A sum of squares for ten Majorana fermions with five couplings

The γᵢ are Hermitian, with γᵢγⱼ + γⱼγᵢ = 2δᵢⱼ, and act on 32 states, of both fermion parities. A string is a Hermitian product such as iγ₁γ₂, and squares to 1. Enclose the lowest eigenvalue E₀ of
  (a) H = 2iγ₄γ₇ + 2γ₁γ₂γ₃γ₁₀ + 3γ₁γ₄γ₈γ₉ + 3γ₃γ₅γ₆γ₁₀ + γ₅γ₈γ₉γ₁₀
  (b) H = −iγ₄γ₇ − γ₁γ₂γ₃γ₁₀ − γ₁γ₄γ₈γ₉ − γ₃γ₅γ₆γ₁₀ + γ₅γ₈γ₉γ₁₀
  (c) H = 2iγ₄γ₇ + 2γ₁γ₂γ₃γ₁₀ + 3γ₁γ₄γ₈γ₉ − 3γ₃γ₅γ₆γ₁₀ − 3γ₅γ₈γ₉γ₁₀

Bounds are rounded outwards (lower ones down, upper ones up). Unless stated otherwise, percentages come from the rounded numbers as printed.

(a) Giving each term its own lowest eigenvalue, E₀ ≥ −11. The aim is to write the energy as a constant plus squares A†A, whose means cannot be negative. Take
  A₁ = 2 + 2γ₁γ₂γ₃γ₁₀ + γ₅γ₈γ₉γ₁₀ + γ₂γ₃γ₄γ₈γ₉γ₁₀
    A₁†A₁ = 10 + 8γ₁γ₂γ₃γ₁₀ + 4γ₅γ₈γ₉γ₁₀ + 4γ₁γ₄γ₈γ₉ − 2γ₂γ₃γ₄γ₅
  A₂ = 4 + 6γ₁γ₄γ₈γ₉ + 4iγ₁γ₇γ₈γ₉ + γ₁γ₂γ₃γ₅γ₈γ₉
    A₂†A₂ = 69 + 48γ₁γ₄γ₈γ₉ + 48iγ₄γ₇ + 12γ₂γ₃γ₄γ₅
Let W = 6A₁†A₁ + A₂†A₂, and compare it with the energy term by term:
operator | coefficient in W | in 24H
iγ₄γ₇ | 48 | 48
γ₁γ₂γ₃γ₁₀ | 6·8 = 48 | 48
γ₁γ₄γ₈γ₉ | 6·4 + 48 = 72 | 72
γ₃γ₅γ₆γ₁₀ | 0 | 72
γ₅γ₈γ₉γ₁₀ | 6·4 = 24 | 24
γ₂γ₃γ₄γ₅ | 6·(−2) + 12 = 0 | 0
1 | 6·10 + 69 = 129 | 0
So 24H = W − 129 + 72γ₃γ₅γ₆γ₁₀. As ⟨W⟩ ≥ 0 and no string's mean exceeds 1 in size, E₀ ≥ (−129 − 72)/24 = −67/8 = −8.375.

For an upper bound, start from the uniform mixture with γ₁γ₄γ₈γ₉ = γ₃γ₅γ₆γ₁₀ = γ₅γ₈γ₉γ₁₀ = −1. With c = cos θ and s = sin θ, U = exp(iθG/2) has U†PU = cP + i·sPG if P anticommutes with G. Apply U in turn for
  G = γ₁γ₇γ₈γ₉, c₁ = 4/5, s₁ = −3/5
  G = iγ₁γ₂γ₃γ₅γ₈γ₉, c₂ = 15/17, s₂ = 8/17
Only products of the fixed strings have nonzero means in the starting state, so ⟨iγ₄γ₇⟩ = s₁ = −3/5, ⟨γ₁γ₂γ₃γ₁₀⟩ = −s₂ = −8/17, ⟨γ₁γ₄γ₈γ₉⟩ = −c₁c₂ = −12/17, ⟨γ₃γ₅γ₆γ₁₀⟩ = −1, ⟨γ₅γ₈γ₉γ₁₀⟩ = −c₂ = −15/17. This gives ⟨H⟩ = 2·(−3/5) + 2·(−8/17) + 3·(−12/17) + 3·(−1) − 15/17 = −692/85 ≤ −8.1411.

Hence −8.375 ≤ E₀ ≤ −8.1411, a gap of 2.9% of the trial energy's depth below the spectrum's mean (at 0). Numerically (uncertified) E₀ ≈ −8.3638, so the upper bound has 95% of the slack. Of the unrounded lower bound's slack in the ground state, in shares rounded to add up, the squares in turn hold 40%, 60%, and the leftover terms 0%.

(b) Term by term, E₀ ≥ −5. Take
  A₁ = 4 − 3iγ₄γ₇ − 3γ₁γ₄γ₈γ₉ − γ₂γ₃γ₄γ₈γ₉γ₁₀
    A₁†A₁ = 35 − 24iγ₄γ₇ − 24γ₁γ₄γ₈γ₉ − 6iγ₂γ₃γ₇γ₈γ₉γ₁₀ − 6γ₁γ₂γ₃γ₁₀
  A₂ = 3 − 5γ₁γ₂γ₃γ₁₀ − iγ₁γ₇γ₈γ₉ + 4γ₁γ₂γ₃γ₅γ₈γ₉
    A₂†A₂ = 51 − 30γ₁γ₂γ₃γ₁₀ + 10iγ₂γ₃γ₇γ₈γ₉γ₁₀ + 40γ₅γ₈γ₉γ₁₀
Let W = 5A₁†A₁ + 3A₂†A₂:
operator | in W | in 120H
iγ₄γ₇ | 5·(−24) = −120 | −120
γ₁γ₂γ₃γ₁₀ | 5·(−6) + 3·(−30) = −120 | −120
γ₁γ₄γ₈γ₉ | 5·(−24) = −120 | −120
γ₃γ₅γ₆γ₁₀ | 0 | −120
γ₅γ₈γ₉γ₁₀ | 3·40 = 120 | 120
iγ₂γ₃γ₇γ₈γ₉γ₁₀ | 5·(−6) + 3·10 = 0 | 0
1 | 5·35 + 3·51 = 328 | 0
So 120H = W − 328 − 120γ₃γ₅γ₆γ₁₀. Thus E₀ ≥ (−328 − 120)/120 = −56/15 ≥ −3.7334.

For an upper bound, start from the uniform mixture with iγ₄γ₇ = γ₃γ₅γ₆γ₁₀ = 1, γ₅γ₈γ₉γ₁₀ = −1. Apply U in turn for
  G = γ₁γ₇γ₈γ₉, c₁ = 21/29, s₁ = 20/29
  G = iγ₁γ₂γ₃γ₅γ₈γ₉, c₂ = 15/17, s₂ = −8/17
Then ⟨iγ₄γ₇⟩ = c₁ = 21/29, ⟨γ₁γ₂γ₃γ₁₀⟩ = −s₂ = 8/17, ⟨γ₁γ₄γ₈γ₉⟩ = s₁c₂ = 300/493, ⟨γ₃γ₅γ₆γ₁₀⟩ = 1, ⟨γ₅γ₈γ₉γ₁₀⟩ = −c₂ = −15/17. This gives ⟨H⟩ = −21/29 − 8/17 − 300/493 − 1 − 15/17 = −1817/493 ≤ −3.6855.

Hence −3.7334 ≤ E₀ ≤ −3.6855, a gap of 1.3% of the trial energy's depth below the spectrum's mean (at 0). Numerically E₀ ≈ −3.7321, so the upper bound has 97% of the slack. The squares hold 63%, 37%, and the leftover terms 0%.

(c) Term by term, E₀ ≥ −13. Take
  A₁ = 3 + 10γ₁γ₂γ₃γ₁₀ − 2iγ₁γ₇γ₈γ₉ + 9γ₁γ₂γ₃γ₅γ₈γ₉
    A₁†A₁ = 194 + 60γ₁γ₂γ₃γ₁₀ − 40iγ₂γ₃γ₇γ₈γ₉γ₁₀ − 180γ₅γ₈γ₉γ₁₀
  A₂ = 3 + 2iγ₄γ₇ + 3γ₁γ₄γ₈γ₉ − γ₂γ₃γ₄γ₈γ₉γ₁₀
    A₂†A₂ = 23 + 12iγ₄γ₇ + 18γ₁γ₄γ₈γ₉ + 4iγ₂γ₃γ₇γ₈γ₉γ₁₀ + 6γ₁γ₂γ₃γ₁₀
Let W = A₁†A₁ + 10A₂†A₂:
operator | in W | in 60H
iγ₄γ₇ | 10·12 = 120 | 120
γ₁γ₂γ₃γ₁₀ | 60 + 10·6 = 120 | 120
γ₁γ₄γ₈γ₉ | 10·18 = 180 | 180
γ₃γ₅γ₆γ₁₀ | 0 | −180
γ₅γ₈γ₉γ₁₀ | −180 | −180
iγ₂γ₃γ₇γ₈γ₉γ₁₀ | −40 + 10·4 = 0 | 0
1 | 194 + 10·23 = 424 | 0
So 60H = W − 424 − 180γ₃γ₅γ₆γ₁₀. Thus E₀ ≥ (−424 − 180)/60 = −151/15 ≥ −10.0667.

For an upper bound, start from the uniform mixture with iγ₄γ₇ = −1, γ₃γ₅γ₆γ₁₀ = γ₅γ₈γ₉γ₁₀ = 1. Apply U in turn for
  G = γ₁γ₇γ₈γ₉, c₁ = 3/5, s₁ = 4/5
  G = iγ₁γ₂γ₃γ₅γ₈γ₉, c₂ = 12/13, s₂ = −5/13
Then ⟨iγ₄γ₇⟩ = −c₁ = −3/5, ⟨γ₁γ₂γ₃γ₁₀⟩ = s₂ = −5/13, ⟨γ₁γ₄γ₈γ₉⟩ = −s₁c₂ = −48/65, ⟨γ₃γ₅γ₆γ₁₀⟩ = 1, ⟨γ₅γ₈γ₉γ₁₀⟩ = c₂ = 12/13. This gives ⟨H⟩ = 2·(−3/5) + 2·(−5/13) + 3·(−48/65) − 3 − 3·(12/13) = −647/65 ≤ −9.9538.

Hence −10.0667 ≤ E₀ ≤ −9.9538, a gap of 1.1% of the trial energy's depth below the spectrum's mean (at 0). Numerically E₀ ≈ −10.0047, so the lower bound has 55% of the slack. The squares hold 27%, 73%, and the leftover terms 0%.